Temple's inequality for a linear-plus-quadratic potential in three dimensions

(a) A particle in three dimensions has H = −∇² + V with V = r² − r/2 (ħ²/2m = 1). E₀ is its lowest energy. Enclose E₀ from the mean and variance of H in simple states, with a proved bound on the next level.
(b) E₀ is its lowest energy with angular momentum ℓ = 1. The rest is as in (a).
(c) E₀ is its lowest energy with angular momentum ℓ = 2. The rest is as in (a).

Bounds are rounded outwards (lower ones down, upper ones up), ρ is rounded down, and energy variances are rounded up. Gaps and percentages come from the rounded numbers as printed.

(a) The ground state has no node, so work among radial states. Here ∇²ψ = ψ″ + 2ψ′/r, with weight r².

Let E₁ be the next level in this sector. The harmonic potential V₀ = 49r²/64 has levels eₙ = (7/8)(4n + 3). Since
  V − V₀ + 4/15 = 15r²/64 − r/2 + 4/15 = (15/64)(r − 16/15)² ≥ 0
min–max gives E₁ ≥ 49/8 − 4/15 = 703/120.

If E₁ ≥ ρ, then (H − E₀)(H − ρ) ≥ 0, so a state of mean energy η < ρ and variance σ² gives Temple's bounds η − σ²/(ρ − η) ≤ E₀ ≤ η. Take ρ = 23/4.

For ψ = φ = e^(−5r/4), (H + 25/16)ψ = (r² − r/2 + 5/(2r))φ. Averaging over the normalized φ², ⟨rⁿ⁺¹⟩/⟨rⁿ⟩ = 2(n + 3)/5, so ⟨1/r²⟩ = 25/8, ⟨1/r⟩ = 5/4, ⟨r⟩ = 6/5, ⟨r²⟩ = 48/25, ⟨r³⟩ = 96/25 and ⟨r⁴⟩ = 1152/125. Then
  (ψ, (H + 25/16)ψ) = ⟨r² − r/2 + 5/(2r)⟩ = 48/25 − 3/5 + 25/8 = 889/200
  ‖(H + 25/16)ψ‖² = ⟨r⁴ − r³ + r²/4 + 5r − 5/2 + 25/(4r²)⟩ = 1152/125 − 96/25 + 12/25 + 6 − 5/2 + 625/32 = 115549/4000
so η = −25/16 + 889/200 = 1153/400 and σ² = 115549/4000 − (889/200)² < 9.13. Thus E₀ ≥ 1153/400 − 9.13/(23/4 − 1153/400) > −0.31.

For ψ = (1 + 2r)φ with φ = e^(−2r), (H − 3)ψ = (2r³ − 29r/2 + 9)φ. Averaging over the normalized φ², ⟨rⁿ⁺¹⟩/⟨rⁿ⟩ = (n + 3)/4, so ⟨r⟩ = 3/4, ⟨r²⟩ = 3/4, ⟨r³⟩ = 15/16, ⟨r⁴⟩ = 45/32 and ⟨r⁶⟩ = 315/64. Then
  ‖ψ‖² = ⟨4r² + 4r + 1⟩ = 3 + 3 + 1 = 7
  (ψ, (H − 3)ψ) = ⟨4r⁴ + 2r³ − 29r² + 7r/2 + 9⟩ = 45/8 + 15/8 − 87/4 + 21/8 + 9 = −21/8
  ‖(H − 3)ψ‖² = ⟨4r⁶ − 58r⁴ + 36r³ + 841r²/4 − 261r + 81⟩ = 315/16 − 1305/16 + 135/4 + 2523/16 − 783/4 + 81 = 237/16
so η = 3 + (−21/8)/7 = 21/8 and σ² = (237/16)/7 − (3/8)² = 885/448. Thus E₀ ≥ 21/8 − (885/448)/(23/4 − 21/8) = 279/140 > 1.99.

So 1.99 ≤ E₀ ≤ 2.63, a gap of 26% of the zero-point energy (2.48). Numerically (uncertified) E₀ ≈ 2.421. On the same scale the lower bounds −0.31 and 1.99 miss it by 110% and 17%, and the upper bounds 2.89 and 2.63 by 19% and 8.4%. Weinstein's η − σ, which is first order in σ, gives only E₀ ≥ 1.21 for the last state.

(b) Writing ψ = rYf(r), with Y a spherical harmonic, makes f a radial function in 5 dimensions, with ∇²f = f″ + 4f′/r and weight r⁴.

The harmonic potential V₀ = 81r²/100 has levels eₙ = (9/10)(4n + 5). Since
  V − V₀ + 1/3 = 19r²/100 − r/2 + 1/3 = (3/16)(r − 4/3)² + r²/400 ≥ 0
min–max gives E₁ ≥ 81/10 − 1/3 = 233/30.

Take ρ = 23/3.

For f = φ = e^(−3r/2), (H + 9/4)f = (r² − r/2 + 6/r)φ. Averaging over the normalized φ², ⟨rⁿ⁺¹⟩/⟨rⁿ⟩ = (n + 5)/3, so ⟨1/r²⟩ = 3/4, ⟨1/r⟩ = 3/4, ⟨r⟩ = 5/3, ⟨r²⟩ = 10/3, ⟨r³⟩ = 70/9 and ⟨r⁴⟩ = 560/27. Then
  (f, (H + 9/4)f) = ⟨r² − r/2 + 6/r⟩ = 10/3 − 5/6 + 9/2 = 7
  ‖(H + 9/4)f‖² = ⟨r⁴ − r³ + r²/4 + 12r − 6 + 36/r²⟩ = 560/27 − 70/9 + 5/6 + 20 − 6 + 27 = 2959/54
so η = −9/4 + 7 = 19/4 and σ² = 2959/54 − 7² = 313/54. Thus E₀ ≥ 19/4 − (313/54)/(23/3 − 19/4) = 3481/1260 > 2.76.

For f = (1 + 8r)φ with φ = e^(−2r), (H − 4)f = (8r³ − 3r² − 129r/2 + 88 − 24/r)φ. Averaging over the normalized φ², ⟨rⁿ⁺¹⟩/⟨rⁿ⟩ = (n + 5)/4, so ⟨1/r²⟩ = 4/3, ⟨1/r⟩ = 1, ⟨r⟩ = 5/4, ⟨r²⟩ = 15/8, ⟨r³⟩ = 105/32, ⟨r⁴⟩ = 105/16, ⟨r⁵⟩ = 945/64 and ⟨r⁶⟩ = 4725/128. Then
  ‖f‖² = ⟨64r² + 16r + 1⟩ = 120 + 20 + 1 = 141
  (f, (H − 4)f) = ⟨64r⁴ − 16r³ − 519r² + 1279r/2 − 104 − 24/r⟩ = 420 − 105/2 − 7785/8 + 6395/8 − 104 − 24 = 263/4
  ‖(H − 4)f‖² = ⟨64r⁶ − 48r⁵ − 1023r⁴ + 1795r³ + 12993r²/4 − 11208r + 10840 − 4224/r + 576/r²⟩ = 4725/2 − 2835/4 − 107415/16 + 188475/32 + 194895/32 − 14010 + 10840 − 4224 + 768 = 2357/8
so η = 4 + (263/4)/141 = 2519/564 and σ² = (2357/8)/141 − (263/564)² < 1.88. Thus E₀ ≥ 2519/564 − 1.88/(23/3 − 2519/564) > 3.87.

So 3.87 ≤ E₀ ≤ 4.47, a gap of 14% of the height above the bottom of the well (4.30). Numerically (uncertified) E₀ ≈ 4.233. On the same scale the lower bounds 2.76 and 3.87 miss it by 34% and 8.4%, and the upper bounds 4.75 and 4.47 by 12% and 5.5%. Weinstein's η − σ, which is first order in σ, gives only E₀ ≥ 3.09 for the last state.

(c) Writing ψ = r²Yf(r), with Y a spherical harmonic, makes f a radial function in 7 dimensions, with ∇²f = f″ + 6f′/r and weight r⁶.

The harmonic potential V₀ = 121r²/144 has levels eₙ = (11/12)(4n + 7). Since
  V − V₀ + 2/5 = 23r²/144 − r/2 + 2/5 = (5/32)(r − 8/5)² + r²/288 ≥ 0
min–max gives E₁ ≥ 121/12 − 2/5 = 581/60.

Take ρ = 29/3.

For f = φ = r² e^(−3r), (H + 9)f = (r² − r/2 + 30/r − 14/r²)φ. Averaging over the normalized φ², ⟨rⁿ⁺¹⟩/⟨rⁿ⟩ = (n + 11)/6, so ⟨1/r⁴⟩ = 9/35, ⟨1/r³⟩ = 3/10, ⟨1/r²⟩ = 2/5, ⟨1/r⟩ = 3/5, ⟨r⟩ = 11/6, ⟨r²⟩ = 11/3, ⟨r³⟩ = 143/18 and ⟨r⁴⟩ = 1001/54. Then
  (f, (H + 9)f) = ⟨r² − r/2 + 30/r − 14/r²⟩ = 11/3 − 11/12 + 18 − 28/5 = 303/20
  ‖(H + 9)f‖² = ⟨r⁴ − r³ + r²/4 + 60r − 58 + 14/r + 900/r² − 840/r³ + 196/r⁴⟩ = 1001/54 − 143/18 + 11/12 + 110 − 58 + 42/5 + 360 − 252 + 252/5 = 124367/540
so η = −9 + 303/20 = 123/20 and σ² = 124367/540 − (303/20)² < 0.787. Thus E₀ ≥ 123/20 − 0.787/(29/3 − 123/20) > 5.926.

So 5.926 ≤ E₀ ≤ 6.150, a gap of 3.6% of the height above the bottom of the well (6.14). Numerically (uncertified) E₀ ≈ 6.0820. On the same scale the lower bound misses it by 2.5%, and the upper by 1.1%. Weinstein's η − σ, which is first order in σ, gives only E₀ ≥ 5.262 for this state.